⁴⁷Ti in the d3/2–f7/2 shell model with a surface delta force

⁴⁷Ti is modelled as six protons and nine neutrons outside an inert ³²S core, in the finite basis of the orbits 0d3/2 and 0f7/2 at ε = 0 and 2.9 MeV. They interact only through the surface delta force −4πA δ(Ω₁₂), with all radial integrals set to 1 and A = 0.6 MeV. Bound the ground-state energy E, the lowest of 16,579 levels.

After allowing for any numerical error, bounds are rounded outwards (lower ones down, upper ones up). Gaps come from the printed numbers.

Diagonal elements of the interaction V, in MeV:
d3/2–d3/2, J = 0…3: −1.20, −0.72, −0.24, −0.72
d3/2–f7/2, J = 2…5: −2.06, −0.69, −0.46, −0.87 (T = 0) and 0, −0.23, 0, −0.73 (T = 1)
f7/2–f7/2, J = 0…7: −2.40, −1.26, −0.57, −0.59, −0.28, −0.56, −0.14, −0.98
Between J = 0 pairs in d3/2, f7/2, V ≈ [−1.20, −1.70; −1.70, −2.40].

Average over all determinants of protons (d3/2)⁴ (f7/2)², neutrons (d3/2)⁴ (f7/2)⁵. Pair counts times means of the unrounded V, isospin 0 then 1, are 10·(−0.720) + 18·(−0.400) for d3/2–d3/2, 14·(−0.900) + 42·(−0.300) for d3/2–f7/2 and 5.625·(−0.800) + 15.375·(−0.343) for f7/2–f7/2. With Σε = 20.3, this centroid gives E ≤ −29.07.

H is the sum over 105 pairs of V + (ε₁ + ε₂)/14, whose lowest eigenvalues, with their (J, T), are at least −3.335 (0⁺, 1), −1.851 (2⁻, 0), −1.612 (1⁺, 0) and −0.841 (3⁺, 0). So E ≥ 105·(−3.335) ≥ −350.18. By Sasaki's bound one pair state holds at most (15 − 1)/2 = 7 pairs, so filling the multiplets gives E ≥ 21·(−3.335) + 35·(−1.851) + 21·(−1.612) + 28·(−0.841) ≥ −192.22.

Minimizing ⟨H⟩ over two-body density matrices that obey necessary conditions gives a lower bound. Coupled to good angular momentum, the matrix has 24 entries, with ⟨T²⟩ ≥ 15/4. D, Q and G require ⟨O†O⟩ ≥ 0 for O = aa, a†a† and a†a, and T1 and T2 require ⟨O†O + OO†⟩ ≥ 0 for a†a†a† and a†a†a, in blocks labelled by the rank, parity and isospin of O. Where a row's optimum clearly violates a block not yet imposed, one is named. The last row gives up isospin averaging, to fix exactly Z = 6 valence protons.
conditions | blocks, largest size | E ≥ | gap | violated eigenvalue | time
D | 16, 2 | −350.16 | 5603% | G(1⁺, 0): −9.4 | 10 ms
DQ | 32, 2 | −134.09 | 1765% | G(1⁺, 0): −2.9 | 20 ms
DG | 40, 2 | −39.85 | 91% | Q(0⁺, 1): −0.21 | 30 ms
DQG | 56, 2 | −39.36 | 83% | T2(3/2⁻, 1/2): −0.25 | 40 ms
+T1 | 89, 7 | −39.07 | 78% | T2(3/2⁻, 1/2): −0.13 | 80 ms
+T2 | 128, 20 | −36.90 | 39% | – | 0.2 s
+sharp Z | 142, 40 | −36.41 | 30% | – | 0.6 s
From above, Hartree–Fock (0.2 s) gives −31.23 and diagonalization in the better parity sector (8,278 states, 0.8 s) gives −34.70. So −36.41 ≤ E ≤ −34.70 MeV, with the lower bound from the +sharp Z row, whose own certificate isn't printed. Gaps to that upper bound are shares of 5.63 MeV, the trial state's gain below the centroid.

In the trial state, the DQG certificate's squares make up its gap of 4.66 MeV (G 82%, Q 17%, D 1%). Of its 24 G blocks, these matter most. Listed, from unrounded values, are the lowest eigenvalue at the DQ optimum, the MeV lost if the block is dropped, its squares' value in the trial state, and the main transitions in its leading square.
block | eigenvalue | loss | value | transitions
(3⁺, 0) | −2.94 | 4.5 | 0.43 | 89% f7/2→f7/2, 11% d3/2→d3/2
(5⁺, 0) | −2.94 | 3.4 | 0.37 | 100% f7/2→f7/2
(1⁺, 0) | −2.94 | 3.1 | 0.36 | 63% f7/2→f7/2, 37% d3/2→d3/2
(2⁻, 1) | −0.57 | 1.4 | 0.91 | 86% f7/2→d3/2, 14% d3/2→f7/2
(1⁺, 1) | −0.70 | 1.3 | 1.20 | 59% f7/2→f7/2, 41% d3/2→d3/2
(2⁻, 0) | −2.42 | 1.2 | 0.14 | 83% f7/2→d3/2, 17% d3/2→f7/2
(4⁻, 0) | −2.42 | 0.59 | 0.10 | 94% f7/2→d3/2, 6% d3/2→f7/2
(5⁻, 0) | −2.42 | 0.30 | 0.14 | 77% f7/2→d3/2, 23% d3/2→f7/2

The orbits' occupations (uncertified), and the number of pairs in the fullest J = 0 isotriplet, with I the total spin:
optimum | d3/2 | f7/2 | pairs | ⟨I²⟩
DQ | 5.72 | 9.28 | 36.69 | −800.7
DQG | 7.00 | 8.00 | 4.03 | 0.0
+T1 | 6.85 | 8.15 | 4.06 | 0.0
+T2 | 7.24 | 7.76 | 3.66 | 1.4
Hartree–Fock | 8.00 | 7.00 | 3.00 | 21.7
diagonalization | 7.45 | 7.55 | 3.33 | 15.8

The lowest level of each of these spins, with the same H, has these two lower bounds and upper bound:
I | DQG | +T2, proton number fixed exactly | E ≤
1/2 | −39.35 | −36.39 | −31.81
3/2 | −39.28 | −36.30 | −33.05
5/2 | −39.18 | −36.17 | −33.44
7/2 | −39.03 | −35.97 | −34.70
9/2 | −38.84 | −35.71 | −32.76
11/2 | −38.60 | −35.36 | −32.98
13/2 | −38.32 | −34.94 | −31.63
These figures can't order I = 1/2, 3/2, 5/2, 9/2, 11/2 or 13/2 against I = 7/2.